Quantum free energy of scalar vibrations on the simple cubic lattice with two types of bond at T = 1/2

The infinite simple cubic lattice has sites A and B in each cell (r₁,r₂,r₃). With a bare letter meaning cell 0, the bonds of type 1 are the translates of A–A(0,1,0), A–A(0,0,1), A–B, B–B(0,1,0) and B–B(0,0,1); those of type 2 are the translates of A–B(−1,0,0). Each site has one displacement u, with mass 4 on A and 1 on B. Bonds have energy ½κ(u − u′)², with κ = 1 on type 1 and 2 on type 2. With ħ and Boltzmann's constant 1, bound W, the excess of the quantum over the classical free energy per mode.

Bounds are rounded outwards (lower ones down, upper ones up), and the gaps between them come from the printed numbers.

W is the mean of g = T ln(sinh y/y), y = √x, over the eigenvalues x = ω² of D, the matrix of force constants with each row divided by the mass of its site. As a sum of T ln(1 + x/ν²) over Matsubara frequencies ν, g(x) has derivatives of alternating sign. The absolute entries of D map the site weights (1, 6) to (29/4, 69), at most 23/2 times as much, so x ≤ 23/2.

Site A has one spring of 2 to mass 1, four springs of 1 to mass 4 and one spring of 1 to mass 1, so Dᵢᵢ = 7/4 and (D²)ᵢᵢ = (7/4)² + 1 + 4×1/16 + 1/4 = 73/16.
Site B has one spring of 2 to mass 4, one spring of 1 to mass 4 and four springs of 1 to mass 1, so Dᵢᵢ = 7 and (D²)ᵢᵢ = 7² + 1 + 1/4 + 4×1 = 217/4.

For k = 0, 1, …, the moments mₖ = ⟨xᵏ⟩ begin 1, 35/8, 941/32, 29855/128, 1018637/512, 36303575/2048. The means of (23/2 − x)xᵏ begin 57/8, 669/32, 13431/128, 354693/512, 10553727/2048, 334197153/8192.

A Gauss, Radau or Lobatto rule replaces the spectrum by a few weighted nodes with the same moments up to order K, fixing none, one or both ends of x's range as nodes. The others are the roots of a polynomial that is orthogonal under the weight which vanishes at those ends. The rule integrates a Hermite interpolant of g, whose remainder has one sign, so rules with a node at 0 give lower bounds and the others upper bounds.
K = 1: Lobatto gives (57/92) g(0) + (35/92) g(23/2), so W ≥ 0.280.
   Gauss gives g(35/8), so W ≤ 0.323.
K = 2: Radau gives (657/1882) g(0) + 0.6509 g(941/140), so W ≥ 0.3063.
   Radau gives (361/434) g(223/76) + (73/434) g(23/2) ≈ 0.18654 + 0.12411, so W ≤ 0.3107.
K = 3: Lobatto gives 0.2574 g(0) + 0.6427 g(4477/892) + 0.09993 g(23/2) ≈ 0 + 0.23432 + 0.07373, so W ≥ 0.30805.
   Gauss, from the roots of 292x² − 2975x + 4429, gives 0.609506 g(1.81045) + 0.390494 g(8.37790) ≈ 0.086970 + 0.221693, so W ≤ 0.30867.
K = 4: Radau, from the roots of 35432x² − 419930x + 933561, gives 0.1481 g(0) + 0.539585 g(2.96481) + 0.312283 g(8.88691) ≈ 0 + 0.122173 + 0.186289, so W ≥ 0.308462.
   Radau, from the roots of 23556x² − 208003x + 263416, gives 0.54100194 g(1.532309) + 0.41227844 g(7.29784) + 0.046719623 g(23/2) ≈ 0.0658615 + 0.2082009 + 0.0344723, so W ≤ 0.308535.
K = 5: Lobatto, from the roots of 2107328x² − 21264460x + 36898109, gives 0.09299 g(0) + 0.5109991 g(2.226454) + 0.362180 g(7.86427) + 0.0338263 g(23/2) ≈ 0 + 0.0886271 + 0.1949155 + 0.0249589, so W ≥ 0.308501.
   Gauss, from the roots of 245848x³ − 4128530x² + 18854504x − 18425995, gives 0.479569 g(1.33809) + 0.335139 g(5.80338) + 0.185292 g(9.65155) ≈ 0.051275 + 0.138838 + 0.118400, so W ≤ 0.308513.

Gaps are relative to the last row's midpoint, W ≈ 0.309.
K | W ≥ | W ≤ | gap/W
6 | 0.3085080 | 0.3085096 | 0.00052%
7 | 0.30850863 | 0.30850890 | 8.7×10⁻⁵%
These rules and 16 exact moments took 0.05 s. The Wigner–Kirkwood series begins with about 0.3646 − 0.08168 + 0.04114 − 0.02632 ≈ 0.2977. Over a range of T, K = 7 gives:
T | W ≥ | W ≤
2 | 0.089908 | 0.089909
1 | 0.173192 | 0.173193
1/2 | 0.308508 | 0.308509
1/4 | 0.477286 | 0.477343
1/8 | 0.63563 | 0.63648

The derivatives of √x and ln x alternate too, so the K = 7 rules put the zero-point energy per mode at 0.9595 ≤ ⟨ω⟩/2 ≤ 0.9675. For the classical free energy T⟨ln(ω/T)⟩ they give only the upper bound 0.6307, since the lower rule has a node at ω = 0.